A strict-correlation bound on the ground state of three electrons hopping on 9 sites of a triangular lattice

A finite lattice model has three spin-½ electrons, at most two per site. Along two unit vectors at 60°, the sites are A (3,0), B (1,1), C (2,1), D (3,1), E (0,2), F (1,2), G (2,2), H (0,3), J (1,3):

      A
   B C D
  E F G
   H J

The Coulomb pair energy 60/r is rounded to w = 60, 35, 30, 23, 20 at squared distances r² = 1, 3, 4, 7, 9. A pair on one site has w = 90. With n_i counting the particles on site i, the Hamiltonian is Ĥ = T + W, where W is the total repulsion and T hops with amplitude −t = −20 along the bonds AC, AD, BC, BE, BF, CD, CF, CG, DG, EF, EH, FG, FH, FJ, GJ, HJ. E₀ is its lowest eigenvalue.

Bounds are rounded outwards (lower ones down, upper ones up). Gaps come from the printed numbers.

The pair energies are
   A  B  C  D  E  F  G  H  J
A 90 35 60 60 23 30 35 20 23
B    90 60 30 60 60 35 35 30
C       90 60 35 60 60 30 35
D          90 23 35 60 23 30
E             90 60 30 60 35
F                90 60 60 60
G                   90 35 60
H                      90 60
J                         90

Upper bounds. Without hopping, the best configuration (list of occupied sites) is AEJ, with repulsion 23 + 23 + 35 = 81, so E₀ ≤ 81. A trial vector from diagonalizing 324 states of least |S_z| gives E₀ ≤ −64.50, with ⟨n⟩ = A 0.40, B 0.21, C 0.32, D 0.40, E 0.35, F 0.43, G 0.24, H 0.38, J 0.27. Gaps are relative to the 145.50 that hopping gains.

Lower bounds. For any potential u, Ĥ = (T + Σ u_i n_i) + (W − Σ u_i n_i). The first part describes free fermions, and is at least the sum of its lowest filled levels, which are rounded down here. The second is classical, and is at least its minimum over the 156 configurations.
1. Take u = 0. The filled levels sum to −2·77.69 − 41.01 = −196.39. The classical minimum is 81, at AEJ. So E₀ ≥ −115.39 (gap 35%).
2. Take the mean field of the trial occupations, Σ_{j≠i} w_ij ⟨n_j⟩ + 45⟨n_i⟩, rounded and shifted: u = (0, 19, 36, 10, 11, 40, 29, 11, 14). The filled levels sum to −2·53.71 − 28.18 = −135.60. The classical minimum is 105 − 61 = 44, at CEJ. So E₀ ≥ −91.60 (gap 19%).
3. Maximize over u, which is Kohn–Sham theory with the strictly correlated functional, and round: u = (0, 7, 32, 8, 0, 37, 16, 1, 1). The filled levels sum to −2·61.72 − 32.91 = −156.35. The classical minimum is 88 − 16 = 72, at AEG (tied with AFG, AFH, BDH, CDH, CEJ and DFH). So E₀ ≥ −84.35 (gap 14%).

Before u is rounded, mixtures of the free ground states and of the classical minima share one density, A 0.32, B 0.21, C 0.32, D 0.39, E 0.39, F 0.37, G 0.30, H 0.41, J 0.29 (uncertified). The determinant of the filled levels is itself a trial state, with energy at most −59.5. The gap of 19.85 has two sources: the trial vector lies 3.71 above step 3's sum of levels and 16.14 above its classical minimum. Eight of the vector's likeliest configurations are
configuration | repulsion W | Σu | W − Σu above its minimum | probability
AFH | 30 + 20 + 60 = 110 | 38 | 0 | 0.032
DFH | 35 + 23 + 60 = 118 | 46 | 0 | 0.031
DEF | 23 + 35 + 60 = 118 | 45 | 1 | 0.029
AEF | 23 + 30 + 60 = 113 | 37 | 4 | 0.028
AFJ | 30 + 23 + 60 = 113 | 38 | 3 | 0.025
AEJ | 23 + 23 + 35 = 81 | 1 | 8 | 0.023
DEJ | 23 + 30 + 35 = 88 | 9 | 7 | 0.023
DFJ | 35 + 30 + 60 = 125 | 46 | 7 | 0.021

Changing the hopping, with u optimized anew and each gap relative to that hopping's gain:
t | E₀ ≥, with u = 0 | E₀ ≥, best u | E₀ ≤ | gap
1 | 71.1 | 78.60 | 80.35 | 269%
3 | 51.5 | 66.91 | 74.81 | 128%
10 | −17.2 | 8.58 | 26.10 | 32%
20 | −115.4 | −84.35 | −64.50 | 14%
30 | −213.6 | −180.32 | −159.73 | 8.6%
100 | −900.9 | −863.96 | −842.48 | 2.3%